Bounds on the magnetization curve of the spin-1/2 Heisenberg antiferromagnet on a bond-depleted simple cubic lattice, J = (1, 1, 1)

Spins 1/2 sit on an infinite simple cubic lattice with 1/6 of its bonds removed. Its 3D cell has four sites (A, B1, B2, C), and C(−1,0,0) is C shifted by (−1,0,0) cells. Each cell's ten bonds form three symmetry classes:
class 1, J₁ = 1: A–C, A–C(−1,0,0), A–C(0,−1,0), A–C(−1,−1,0) (making sheets)
class 2, J₂ = 1: B1–B2, B1–B2(1,0,0), B1–B2(0,1,0), B1–B2(1,1,0) (making sheets)
class 3, J₃ = 1: A–B1, A–B2(0,0,−1) (making three-site paths)
H = Σ J Sᵢ·Sⱼ − h Σ Sᶻᵢ counts each bond once, with ħ = 1. Bound the ground-state energy per site e at every h ≥ 0, and the field h* at which all spins become polarized.

Decimal bounds and ranges are rounded outwards (lower ends down, upper ends up). Gaps come from the rounded bounds.

Let c₁, c₂, c₃ be the mean of ⟨S·S⟩ over each class, and m that of ⟨Sᶻ⟩, which by site letter is m = (1/4)m(A) + (1/2)m(B) + (1/4)m(C). Then e = c₁ + c₂ + (1/2)c₃ − hm. A piece with total spin T has Tᶻ ≤ T, so any rising line under its levels, plotted against T, is an operator inequality in Tᶻ. Averaged over the piece's symmetry copies, it holds for these means in any state. S₁, S₂, … are a piece's spins as listed, and a sum of spins shares its letter with its quantum number.

The bond A–C has levels −3/4, 1/4 at T = 0, 1, so c₁ ≥ max[−3/4, m(A) + m(C) − 3/4].
The bond B1–B2 likewise gives c₂ ≥ max[−3/4, 2m(B) − 3/4].
The bond A–B1 likewise gives c₃ ≥ max[−3/4, m(A) + m(B) − 3/4].
(a) On the six-arm star {A, B1, C, B2(0,0,−1), C(−1,0,0), C(0,−1,0), C(−1,−1,0)}, K = S₂+…+S₇ and T = S₁+K give S₁·K = (1/2)T(T+1) − (1/2)K(K+1) − 3/8. Its lowest level for each T is −1, −3/2, −2, 3/2 at T = 1/2, 3/2, 5/2, 7/2, and Tᶻ averages to m(A) + 2m(B) + 4m(C). So
  4c₁ + 2c₃ ≥ max[−2, (7/2)m(A) + 7m(B) + 14m(C) − 43/4].
(b) On the five-arm star {B1, A, B2, B2(1,0,0), B2(0,1,0), B2(1,1,0)}, K = S₂+…+S₆ and T = S₁+K give S₁·K = (1/2)T(T+1) − (1/2)K(K+1) − 3/8. Its lowest level for each T is −3/4, −5/4, −7/4, 5/4 at T = 0, 1, 2, 3, and Tᶻ averages to m(A) + 5m(B). So
  4c₂ + c₃ ≥ max[−7/4, 3m(A) + 15m(B) − 31/4].
(c) On the four-arm star {A, C, C(−1,0,0), C(0,−1,0), C(−1,−1,0)}, K = S₂+S₃+S₄+S₅ and T = S₁+K give S₁·K = (1/2)T(T+1) − (1/2)K(K+1) − 3/8. Its lowest level for each T is −1, −3/2, 1 at T = 1/2, 3/2, 5/2, and Tᶻ averages to m(A) + 4m(C). So
  4c₁ ≥ max[−3/2, (5/2)m(A) + 10m(C) − 21/4].

Minimizing e under these, with c₁ ≤ 1/4, c₂ ≤ 1/4, c₃ ≤ 1/4, |m(A)| ≤ 1/2, |m(B)| ≤ 1/2 and |m(C)| ≤ 1/2, gives a broken line:
h | optimal c₁, c₂, c₃ | optimal m(A), m(B), m(C) | e ≥
0 to 4/3 | −3/8, −3/8, −1/4 | 5/16, 3/16, 1/16 | −7/8 − (3/16)h
4/3 to 112/23 | −133/488, −79/244, −111/244 | 5/61, 13/61, 193/488 | −201/244 − (441/1952)h
112/23 to 28/5 | −3/8, 1/4, −1/4 | 0, 1/2, 3/8 | −1/4 − (11/32)h
above 28/5 | 1/4, 1/4, 1/4 | 1/2, 1/2, 1/2 | 5/8 − (1/2)h
As e is concave in h, and its slope is at least −1/2, only the corners need proof, each by a positive combination of the inequalities:
  h = 0: e = (1/4)(2c₁ + c₃) + (1/4)(4c₂ + c₃) + (1/2)c₁ ≥ −1/4 − 7/16 − 3/16 = −7/8
  h = 4/3: e = (1/3)(c₁ − m(A) − m(C)) + (1/3)(c₂ − 2m(B)) + (1/3)(2c₁ + c₃) + (1/6)(4c₂ + c₃) ≥ −1/4 − 1/4 − 1/3 − 7/24 = −9/8
  h = 112/23: e = (44/69)(c₁ − m(A) − m(C)) + (c₂ − 2m(B)) + (10/23)(c₃ − m(A) − m(B)) + (3/46)(2c₁ + c₃) + (2/69)(8c₁ − 5m(A) − 20m(C)) ≥ −11/23 − 3/4 − 15/46 − 3/46 − 7/23 = −177/92
  h = 28/5: e = (1/10)(−m(B)) + (21/25)(c₁ − m(A) − m(C)) + (c₂ − 2m(B)) + (21/50)(c₃ − m(A) − m(B)) + (1/50)(8c₁ + 4c₃ − 7m(A) − 14m(B) − 28m(C)) ≥ −1/20 − 63/100 − 3/4 − 63/200 − 43/100 = −87/40

Trial states give upper bounds. In the cone state the spins have azimuth 0° at A, 180° at B1, 0° at B2, 180° at C, advancing by 0°, 0° and 180° per cell along the axes, and one polar angle θ. So e ≤ −(5/8) sin²θ + (5/8) cos²θ − (1/2)h cos θ, which is least at cos θ = (1/5)h, up to 1.
State 1 has all spins up: c₁ = 1/4, c₂ = 1/4, c₃ = 1/4 and m = 1/2, so e ≤ 5/8 − (1/2)h.

The pieces are added one at a time below. Gaps are relative to 0.625, the size of the trial energy at h = 0. The last column is what the inequalities allow once e is at most the trial energy, before that is rounded.
h | e ≥ from bonds | with (a) | with (b) | with (c) | e ≤ | gap | m over its saturated value
0 | −1.875 | −1.250 | −1.000 | −0.875 | −0.625 (cone) | 40% | ≤ 0.54
1 | −1.875 | −1.396 | −1.094 | −1.063 | −0.675 (cone) | 62% | ≤ 0.65
2 | −1.875 | −1.542 | −1.284 | −1.276 | −0.825 (cone) | 72% | ≤ 0.75
3 | −1.875 | −1.688 | −1.522 | −1.502 | −1.075 (cone) | 68% | 0.13 to 0.85
4 | −1.875 | −1.834 | −1.760 | −1.728 | −1.425 (cone) | 48% | 0.27 to 0.94
5 | −2.125 | −2.000 | −2.000 | −1.969 | −1.875 (state 1) | 15% | 0.40 to 1.00

Above h = 28/5 the lower bound equals the polarized state's energy, so h* ≤ 28/5. The cone is lower than that state up to h = 5. Small tilts εu, with u = 6, −5, 5, −4 on A, B1, B2, C and reversed with each step along the third axis, do better. As Σ(uᵢ − uⱼ)² is 400, 400 and 242 by class, they change a cell's energy by ε²/2 times hΣSᵢuᵢ² − ΣJSᵢSⱼ(uᵢ − uⱼ)² = 51h − 521/2, which is negative for h < 521/102. So 5.107 ≤ h* ≤ 5.600.